Exactly solvable pieces for the spin-5/2 Heisenberg model on a modulated simple cubic lattice, J = (1/2, 2/3, 1/4, 1)

Spins 5/2 sit on an infinite simple cubic lattice with a periodic pattern of couplings. Its 3D cell has eight sites (A1 to A8), and A3(0,1,0) is A3 shifted by (0,1,0) cells. Each cell's 24 bonds form four symmetry classes:
class 1, J₁ = 1/2: A1–A4, A1–A6, A2–A3(0,1,0), A2–A7(0,0,1), A3–A8(0,0,1), A4–A5, A5–A6, A7–A8(0,1,0) (making squares)
class 2, J₂ = 2/3: A1–A4(0,1,0), A1–A6(0,0,1), A2–A3, A2–A7, A3–A8, A4–A5(0,0,1), A5–A6(0,−1,0), A7–A8 (making squares)
class 3, J₃ = 1/4: A1–A2, A3–A4, A5–A8, A6–A7 (making dimers)
class 4, J₄ = 1: A1–A8(1,0,1), A2–A5(−1,1,0), A3–A6(−1,0,0), A4–A7(1,−1,1) (making dimers)
H = Σ J Sᵢ·Sⱼ counts each bond once, with ħ = 1. Bound the ground-state energy per site, e.

Decimal bounds are rounded outwards (lower ones down, upper ones up). Gaps and percentages come from the printed numbers.

Let cₖ be the mean of ⟨S·S⟩ over class k. The classes have 1, 1, 1/2 and 1/2 bonds per site, so e = (1/2)c₁ + (2/3)c₂ + (1/8)c₃ + (1/2)c₄. An operator inequality on a small piece, averaged over its symmetry copies, constrains c₁, c₂, c₃ and c₄ in any state. Minimizing e under such constraints gives a lower bound. A piece's sites are numbered as listed, and a sum of spins shares its letter with its quantum number.

Single bonds allow −35/4 ≤ c₁, c₂, c₃, c₄ ≤ 25/4, so e ≥ −1505/96, with the optimum c = (−35/4, −35/4, −35/4, −35/4).

Stars.
(a) On the three-arm star {A1, A4(0,1,0), A6(0,0,1), A8(1,0,1)}, K = S₂+S₃+S₄ and T = S₁+K give S₁·K = (1/2)T(T+1) − (1/2)K(K+1) − 35/8, with minimum −85/4 at (K, T) = (15/2, 5) (next −75/4 at (13/2, 4), then −65/4 at (11/2, 3)). Its bonds 1–2, 1–3 (class 2) and 1–4 (class 4) give 2c₂ + c₄ ≥ −85/4, which the last optimum's −105/4 violates.
(b) On the four-arm star {A1, A2, A4, A6, A8(1,0,1)}, K = S₂+S₃+S₄+S₅ and T = S₁+K give S₁·K = (1/2)T(T+1) − (1/2)K(K+1) − 35/8, with minimum −55/2 at (K, T) = (10, 15/2) (next −25 at (9, 13/2), then −45/2 at (8, 11/2)). Its bonds 1–3, 1–4 (class 1), 1–2 (class 3) and 1–5 (class 4) give 2c₁ + c₃ + c₄ ≥ −55/2, which the last optimum's −35 violates.
(c) The four-arm star {A1, A2, A4(0,1,0), A6(0,0,1), A8(1,0,1)} has the levels of (b). Its bonds 1–3, 1–4 (class 2), 1–2 (class 3) and 1–5 (class 4) give 2c₂ + c₃ + c₄ ≥ −55/2, which the last optimum's −35 violates.
(d) The four-arm star {A1, A4, A6, A4(0,1,0), A8(1,0,1)} has the levels of (b). Its bonds 1–2, 1–3 (class 1), 1–4 (class 2) and 1–5 (class 4) give 2c₁ + c₂ + c₄ ≥ −55/2, which the last optimum's −35 violates.
By (a), (b), (c) and (d), e = (5/24)(2c₂ + c₄) + (1/12)(2c₁ + c₃ + c₄) + (1/24)(2c₂ + c₃ + c₄) + (1/6)(2c₁ + c₂ + c₄) ≥ −425/96 − 55/24 − 55/48 − 55/12 = −1195/96, now at c = (−25/4, −25/4, −25/4, −35/4).

Complete multipartite pieces.
(e) On the square {A1, A3, A2, A4} (opposite corners first), K = S₁+S₂, L = S₃+S₄ and T = K+L give K·L = (1/2)T(T+1) − (1/2)L(L+1) − (1/2)K(K+1), with minimum −30 at (K, L, T) = (5, 5, 0) (next −29 at (5, 5, 1)). Its bonds 1–4 (class 1), 2–3 (class 2) and 1–3, 2–4 (class 3) give c₁ + c₂ + 2c₃ ≥ −30, which the last optimum's −25 satisfies.
They gain nothing, as c = (−25/4, −25/4, −25/4, −35/4) still satisfies all 6 inequalities kept for these pieces. The others aren't listed here.

Trial states give upper bounds.
Put A2, A4, A6 and A8 down and A1, A3, A5 and A7 up in every cell. Then 8 of 8, 8 of 8, 4 of 4 and 4 of 4 bonds are antiparallel, so c = (−25/4, −25/4, −25/4, −25/4) and e ≤ −1075/96 < −11.1979.
On each antiparallel bond of class 1, 2 or 4, with i up and j down, now apply exp(−2iθ SˣᵢSʸⱼ), and write s = sin θ, u = cos θ. These gates commute, and a partner of spin S shortens a site's mean spin by u^(2S). Summing 2S over a site's partners gives m = 25. With g = uᵐ⁻¹, a gated bond's ⟨S·S⟩ is multiplied by gᵢgⱼ + s(gᵢ + gⱼ), and any other's by u^(2S) for each partner that its ends don't share:
  c₁ = −(25/4)u⁴⁸ − (25/2)su²⁴
  c₂ = −(25/4)u⁴⁸ − (25/2)su²⁴
  c₃ = −(25/4)u⁵⁰
  c₄ = −(25/4)u⁴⁸ − (25/2)su²⁴
At s = 0.04, c ≈ (−6.50485, −6.50485, −6.00474, −6.50485) and e ≤ −11.5920.

Each row keeps the pieces above it, except in the last column. Gaps run from the exact fractions above to the −11.5920 of the gated state, relative to its magnitude.
pieces added | inequalities kept for these pieces (the strongest for each left side) | e ≥ | gap | e ≥ from these and single bonds
single bonds | 8 | −15.6771 | 35% | −15.6771
stars | 28 | −12.4480 | 7.4% | −12.4480
complete multipartite pieces | 6 | −12.4480 | 7.4% | −13.4375
The last column also rests on:
  4c₁ ≥ −30, from equal weights on the square {A1, A5, A4, A6} (opposite corners first)
  2c₁ + 2c₂ ≥ −30, from equal weights on the square {A1, A5(0,1,0), A6, A4(0,1,0)} (opposite corners first)
  2c₂ + 2c₄ ≥ −30, from equal weights on the square {A1, A3(1,0,1), A6(0,0,1), A8(1,0,1)} (opposite corners first)
  for complete multipartite pieces, e = (1/16)(c₁ + c₂ + 2c₃) + (1/12)(4c₁) + (5/96)(2c₁ + 2c₂) + (1/4)(2c₂ + 2c₄) ≥ −15/8 − 5/2 − 25/16 − 15/2 = −215/16
Of the inequalities kept in all rows together, 26 aren't printed above, as no bound in the table needs them.

So −12.4480 ≤ e ≤ −11.5920. The gated state leaves slack 1.7355 in (a), 1.9807 in (b), 1.9807 in (c) and 1.4806 in (d). Multiplied by 5/24, 1/12, 1/24 and 1/6, that is 42%, 19%, 10% and 29% of the gap of 0.8560. With e ≤ −11.5920, single bonds and the lettered inequalities force c₁ ≤ −4.538; c₂ ≤ −4.669; −8.600 ≤ c₃ ≤ 0.598; c₄ ≤ −1.204.

Varying J₁ alone also uses:
  2c₁ + c₄ ≥ −85/4, from equal weights on the three-arm star {A1, A4, A6, A8(1,0,1)}
  2c₁ + c₂ ≥ −85/4, from equal weights on the three-arm star {A1, A4, A6, A4(0,1,0)}
  2c₁ + 2c₂ + c₄ ≥ −135/4, from equal weights on the five-arm star {A1, A4, A6, A4(0,1,0), A6(0,0,1), A8(1,0,1)}
The bound is then a broken line:
J₁ | optimal c | e ≥
0 to 1 | (−25/4, −25/4, −25/4, −35/4) | −895/96 − (25/4)J₁
1 to 2 | (−15/2, −25/4, −25/4, −25/4) | −775/96 − (15/2)J₁